A sum of squares for two coupled anharmonic coordinates

(a) A particle in two dimensions has H = −∇² + V with V = 4x²y² + y⁴/2 − 2x²y + x²/2 + y²/2 (ħ²/2m = 1). E₀ is its lowest energy. Enclose E₀ between a sum of squares and a Gaussian.
(b) As in (a), with V = 9x²y² + y⁴/2 − 2x²y + x²/2 + y²/2.

Bounds are rounded outwards (lower ones down, upper ones up). Gaps and percentages come from the rounded numbers as printed.

(a) For any real vector field W, H = ΣAᵢ†Aᵢ + U with Aᵢ = ∂ᵢ + Wᵢ and U = V + div W − |W|². So E₀ ≥ min U.

W = (x/2, y/2) has div W = 1 and |W|² = x²/4 + y²/4, so
  U = 4x²y² + y⁴/2 − 2x²y + x²/4 + y²/4 + 1
    = (1/2)(y² + 1/4)² + 4(xy − x/4)² + 31/32
and E₀ ≥ 31/32 > 0.96.

W = (x/2, y) has div W = 3/2 and |W|² = x²/4 + y², so
  U = 4x²y² + y⁴/2 − 2x²y + x²/4 − y²/2 + 3/2
    = (1/2)(y² − 1/2)² + 4(xy − x/4)² + 11/8
and E₀ ≥ 11/8 > 1.37.

Upper bound. Let ψ² be Gaussian with variances (α, β) and mean (0, y₀), so that its kinetic energy is 1/(4α) + 1/(4β). Here ⟨V⟩ = 4y₀²α + 4αβ + y₀⁴/2 + 3y₀²β + 3β²/2 − 2y₀α + α/2 + y₀²/2 + β/2. With α = 1/3, β = 1/3 and y₀ = 1/6, E₀ ≤ (3/4 + 3/4) + (13/27 + 505/2592 − 1/9 + 1/6 + 13/72) = 6253/2592 < 2.42.

So 1.37 ≤ E₀ ≤ 2.42, a gap of 46% of the zero-point energy. Numerically (uncertified) E₀ ≈ 2.297. On the same scale the lower bounds 0.96 and 1.37 miss it by 58% and 40%, and the upper by 5.4%.

(b) W = (3x/5, 3y/5) has div W = 6/5 and |W|² = 9x²/25 + 9y²/25, so
  U = 9x²y² + y⁴/2 − 2x²y + 7x²/50 + 7y²/50 + 6/5
    = (1/2)(y² + 7/50)² + 9(xy − x/9)² + 13x²/450 + 5951/5000
and E₀ ≥ 5951/5000 > 1.19.

W = (3x/5, y) has div W = 8/5 and |W|² = 9x²/25 + y², so
  U = 9x²y² + y⁴/2 − 2x²y + 7x²/50 − y²/2 + 8/5
    = (1/2)(y² − 1/2)² + 9(xy − x/9)² + 13x²/450 + 59/40
and E₀ ≥ 59/40 > 1.47.

Upper bound. Here ⟨V⟩ = 9y₀²α + 9αβ + y₀⁴/2 + 3y₀²β + 3β²/2 − 2y₀α + α/2 + y₀²/2 + β/2. With α = 1/4, β = 1/4 and y₀ = 0, E₀ ≤ (1 + 1) + (9/16 + 3/32 + 1/8 + 1/8) = 93/32 < 2.91.

So 1.47 ≤ E₀ ≤ 2.91, a gap of 52% of the zero-point energy. Numerically (uncertified) E₀ ≈ 2.751. On the same scale the lower bounds 1.19 and 1.47 miss it by 57% and 47%, and the upper by 5.8%.